The spinless Salpeter equation for two quarks of mass 0.25 GeV in a string-breaking potential

In the continuum in three dimensions (ħ = c = 1, r in GeV⁻¹), H = 2√(p² + 0.0625) + V(r), with V = −0.5/r + 4(1 − e^(−0.05r)). Bound the lowest level E for ℓ = 0, 1 and 2. Gaps are relative to the binding energy below 4.5.

Bounds are rounded outwards (lower ones down, upper ones up). Gaps and other percentages come from the printed numbers.

Two local substitutes for the root give lower bounds. One is Herbst's inequality, which in the sector ℓ is |p| ≥ C/r with C = 2Γ(ℓ/2 + 1)²/Γ(ℓ/2 + ½)². It's applied after √(p² + 0.0625) ≥ s|p| + 0.25√(1 − s²) for any s in [0, 1]. The other uses that the square root is operator monotone: for any φ(r), 0.0625 + p² ≥ M = 0.0625 + φ′ + (2ℓ + 2)φ/r − φ², so H ≥ V + 2√M if M ≥ 0. From above, the root lies below each tangent (0.0625 + p² + μ²)/(2μ), which gives a Schrödinger operator, and Ritz's method can take it exactly in momentum space. All bounds are proved in interval arithmetic. Brackets show the gap to the best bound on the other side.

For ℓ = 0, where the binding energy is about 3.19 (uncertified):
- With C = 2/π and s = 0.83, V + 1.66C/r ≥ 0.653, with its minimum at r ≈ 1.7, and the mass adds about 0.279, so E ≥ 0.93 (12%).
- φ = 0.5/r gives M = 0.25/r² + 0.0625 and E ≥ 0.78 (17%), tightest at r ≈ 1.3.
- φ = 0.24/r + 0.195r e^(−0.2r) gives M = 0.1824/r² + 0.0625 + 0.4914e^(−0.2r) − 0.039r e^(−0.2r) − 0.038025r²e^(−0.4r) and E ≥ 1.229 (2.4%), tightest at r ≈ 0.89 and 4.9.
- φ = 0.08/r + 0.127r e^(−0.2r) + 0.147r/√(0.01 + r²) gives M = 0.0736/r² + 0.0625 + 0.36068e^(−0.2r) − 0.0254r e^(−0.2r) + 0.41748/√(0.01 + r²) − 0.016129r²e^(−0.4r) − 0.037338r²e^(−0.2r)/√(0.01 + r²) − 0.021609r²/(0.01 + r²) − 0.147r²/(0.01 + r²)^(3/2) and E ≥ 1.262 (1.4%), tightest at r ≈ 3.3.
- The best φ solves a Klein–Gordon problem: a validated node count shows 0.0625 + p² ≥ max(1.27 − V, 0)²/4, so E ≥ 1.270 (1.2%).
- The nonrelativistic tangent μ = 0.25 adds 0.5 to the level of p²/0.25 + V, at most 1.0152, so E ≤ 1.516 (7.7%).
- The tangent μ = 0.5 adds 0.625 to the level of p²/0.5 + V, at most 0.7459, so E ≤ 1.371 (3.2%).
- The radial function e^(−0.51r) has ⟨V⟩ ≈ 0.2800 and ⟨p²⟩ = 0.2601, so Jensen's inequality would put its kinetic term below 1.1360. Its momentum density, ∝ p²/(p² + 0.2601)⁴, gives about 1.0289, so E ≤ 1.309 (1.2%).
- Polynomials of 4, 6 and 8 terms times e^(−r) give E ≤ 1.30813, 1.30685 and 1.30674 (3.3 s).
So 1.270 ≤ E ≤ 1.30674, a gap of 1.2%. The last Ritz step gained 0.30% of that.

For ℓ = 1, where the binding energy is about 2.71 (uncertified):
- With C = π/2 and s = 0.87, V + 1.74C/r ≥ 1.279, with its minimum at r ≈ 3.7, and the mass adds about 0.247, so E ≥ 1.52 (9.8%).
- φ = 1.5/r gives M = 2.25/r² + 0.0625 and E ≥ 1.49 (11%), tightest at r ≈ 3.5.
- φ = 0.06/r + 0.23r e^(−0.2r) gives M = 0.1764/r² + 0.0625 + 1.1224e^(−0.2r) − 0.046r e^(−0.2r) − 0.0529r²e^(−0.4r) and E ≥ 1.719 (2.4%), tightest at r ≈ 5.3.
- φ = 0.11/r + 0.16r e^(−0.2r) + 11.18r/(400 + r²) gives M = 0.3179/r² + 0.0625 + 0.7648e^(−0.2r) − 0.032r e^(−0.2r) − 0.0256r²e^(−0.4r) + 53.4404/(400 + r²) − 3.5776r²e^(−0.2r)/(400 + r²) − 147.3524r²/(400 + r²)² and E ≥ 1.762 (0.86%), tightest at r ≈ 4.8.
- The best φ gives E ≥ 1.772 (0.49%).
- The nonrelativistic tangent μ = 0.25 adds 0.5 to the level of p²/0.25 + V, at most 1.5344, so E ≤ 2.035 (9.7%).
- The tangent μ = 0.55 adds about 0.6636 to the level of p²/0.55 + V, at most 1.1660, so E ≤ 1.830 (2.1%).
- The radial function r e^(−0.53r) has ⟨V⟩ ≈ 0.6908 and ⟨p²⟩ = 0.2809, so Jensen's inequality would put its kinetic term below 1.1721. Its momentum density, ∝ p⁴/(p² + 0.2809)⁶, gives about 1.0998, so E ≤ 1.791 (0.70%).
- Polynomials of 4, 6 and 8 terms times r e^(−0.8r) give E ≤ 1.78540, 1.78533 and 1.78533 (3.4 s).
So 1.772 ≤ E ≤ 1.78533, a gap of 0.49%. The last Ritz step gained under 0.1% of that.

For ℓ = 2, where the binding energy is about 2.38 (uncertified):
- With C = 8/π and s = 0.9, V + 1.8C/r ≥ 1.701, with its minimum at r ≈ 5.1, and the mass adds about 0.218, so E ≥ 1.91 (9.0%).
- φ = 2.5/r gives M = 6.25/r² + 0.0625 and E ≥ 1.90 (9.4%), tightest at r ≈ 5.0.
- φ = 0.45/r + 9.85r/(100 + r²) gives M = 2.0475/r² + 0.0625 + 60.085/(100 + r²) − 116.7225r²/(100 + r²)² and E ≥ 2.108 (0.67%), tightest at r ≈ 4.6.
- φ = 0.05/r + 9.8r/(100 + r²) + 0.434r/(4 + r²) gives M = 0.2475/r² + 0.0625 + 2.9946/(4 + r²) + 67.62/(100 + r²) − 1.056356r²/(4 + r²)² − 8.5064r²/((100 + r²)(4 + r²)) − 115.64r²/(100 + r²)² and E ≥ 2.112 (0.50%), tightest at r ≈ 3.6 and 6.9.
- The best φ gives E ≥ 2.1158 (0.34%).
- The nonrelativistic tangent μ = 0.25 adds 0.5 to the level of p²/0.25 + V, at most 1.92627, so E ≤ 2.4263 (13%).
- The tangent μ = 0.59 adds about 0.69593 to the level of p²/0.59 + V, at most 1.46587, so E ≤ 2.1618 (1.9%).
- The radial function r² e^(−0.57r) has ⟨V⟩ ≈ 0.94314 and ⟨p²⟩ = 0.3249, so Jensen's inequality would put its kinetic term below 1.24483. Its momentum density, ∝ p⁶/(p² + 0.3249)⁸, gives about 1.18585, so E ≤ 2.1290 (0.55%).
- Polynomials of 4, 6 and 8 terms times r² e^(−0.8r) give E ≤ 2.123882, 2.123832 and 2.123832 (3.7 s).
So 2.1158 ≤ E ≤ 2.123832, a gap of 0.34%. The last Ritz step gained under 0.1% of that.

The step from ℓ = 0 to ℓ = 1 is therefore between 0.465 and 0.516 GeV.